Zero-point energy of HAlCl with the exact kinetic energy

In HAlCl, let ρ₁ and ρ₂ be the vectors from the central Al to H and Cl, in units of 1.6 and 2.125 Å, and θ the angle between them. Put uᵢ = 1/|ρᵢ|, zᵢ = 1 − uᵢ and d = cos θ + 0.434. With the commonest isotopes and the centre of mass removed, in cm⁻¹,

H = −6.534∇₁² − 0.1068∇₂² − (0.494∇₁ + 0.372∇₂)² + V₁ + V₂ + (6.534u₁² + 0.1068u₂²)(2040d² − 860d³) + W,
V₁ = 118000z₁² − 35000z₁³ + 20000z₁⁶,
V₂ = 254000z₂² − 317000z₂³ + 10000000z₂⁶,
W = 920z₁z₂ + 550z₁u₁d − 6300z₂u₁d.

The potential was fitted to B3LYP/def2-TZVPP gradients near equilibrium, except for the sixth powers, which were added to keep each Vᵢ above most of its quadratic term. The rounded numbers define H. Bound the lowest of its levels E₀ ≤ E₁ ≤ … with zero angular momentum. All claims are about this model, not about experiment.

Bounds, including any figure marked "at least", are rounded outwards (lower ones down, upper ones up), and the coefficients of inequalities in the safe direction. Gaps and percentages come from the printed bounds.

Three steps lead to a solvable operator below H. The term with the sum of gradients is the central Al atom's kinetic energy, which is nonnegative and is dropped. By Sturm's theorem V₁ ≥ 98000z₁² and V₂ ≥ 206000z₂². And completing squares, 920z₁z₂ ≥ −137z₁² − 1550z₂², 550z₁u₁d ≥ −179z₁² − 65·6.534u₁²d² and −6300z₂u₁d ≥ −23400z₂² − 65·6.534u₁²d²; the bend on the other bond is lowered by the same 130d², to match.

At zero angular momentum ψ depends only on the lengths ρᵢ and on c = cos θ, and on ρ₁ρ₂ψ each −∇ᵢ² acts as −∂²/∂ρᵢ² + uᵢ²L², with L² = −∂_c(1 − c²)∂_c. What is left therefore separates, since both bonds see the same angular operator L² + 1910d² − 860d³. Its lowest levels λ are at least 38.37 and 115.33, as found in Legendre polynomials with the potential among high degrees replaced by its minimum.

Each bond is then a Kratzer problem k(−∂²/∂ρ² + λu²) + Dz², with levels D(1 − g/n²) for g = D/k and n = v + ½ + √(g + λ + ¼), v = 0, 1, …. For Al–H, k = 6.534 and D = 98000 − 137 − 179 = 97684, so g ≈ 14950.1 and the lowest has n − √g ≈ 0.657826 and an energy of at least 1042.67. For Al–Cl, k = 0.1068 and D = 206000 − 1550 − 23400 = 181050, so g ≈ 1695220 and the lowest has n − √g ≈ 0.514831 and an energy of at least 143.09. Adding the two bonds' energies at the same λ, for quanta (v₁, v₂, angular), gives E₀ ≥ 1185.76 from (0, 0, 0), E₁ ≥ 1463.22 from (0, 1, 0), E₂ ≥ 1685.64 from (0, 0, 1) and E₃ ≥ 1740.04 from (0, 2, 0) (300 ms).

That bound on E₀ is 219.7 under the best upper bound below, or 16% of E₀. In the best trial state below (uncertified), the central atom's kinetic energy accounts for 92.8 of it, the lowered stretching curves for 97.0 and the cross terms for 21.1; the other 8.8 is gained by relaxing the state.

Temple's inequality needs a bound on E₁ above E₀ ≈ 1405.5, and 1463.22 leaves a margin of only 58. Call the separable operator H₀. The levels of H₀ + t(H − H₀) rise with t, so a lower bound at one t holds at all larger t, and for H. If at some t a level's Ritz value is under the known bound on the next, Lehmann's method bounds that level and all lower ones from below. Starting from the separable state (0, 0, 1), with 520 functions (30 s):

t | known | Ritz value of the level beneath, at this t | new bounds
0.46 | E₂ ≥ 1685.64 | 1668.6 | E₁ ≥ 1668.5

Now take ρ₁^132.5 exp(−132ρ₁) ρ₂^1019 exp(−1018ρ₂) (1 − cos θ)^28(1 + cos θ)^11 times a polynomial in ρ₁, ρ₂ and cos θ. All integrals are rational multiples of its norm (4.6 s). The Ritz energy ε is an upper bound, and with E₁ ≥ 1668.5 and the variance σ², Temple's lower bound is ε − σ²/(1668.5 − ε), provided that the denominator is positive.

degree | functions | ε | σ² | Temple's bound | gap/E₀
0 | 1 | 1410 | 4985 | 1390 | 1.4%
2 | 10 | 1406.3 | 1561 | 1400.3 | 0.43%
4 | 35 | 1405.57 | 207.9 | 1404.77 | 0.057%
6 | 84 | 1405.50 | 51.27 | 1405.30 | 0.014%
8 | 165 | 1405.486 | 14.93 | 1405.429 | 0.0041%
10 | 286 | 1405.484 | 4.946 | 1405.464 | 0.0014%

So 1405.464 ≤ E₀ ≤ 1405.484 for HAlCl. The harmonic frequencies of this H are 1789.0, 565.1 and 490.5, and half their sum, 1422.3, is too high by at least 16. The best state has ⟨z₁⟩ = 0.0114, ⟨z₂⟩ = 0.00193 and ⟨d⟩ = 0.0015, uncertified.

Gaps and ratios use the printed bounds unless stated. Intermediate decimals and uncertified values are each rounded from full precision. The final lower bound is the row of degree 10.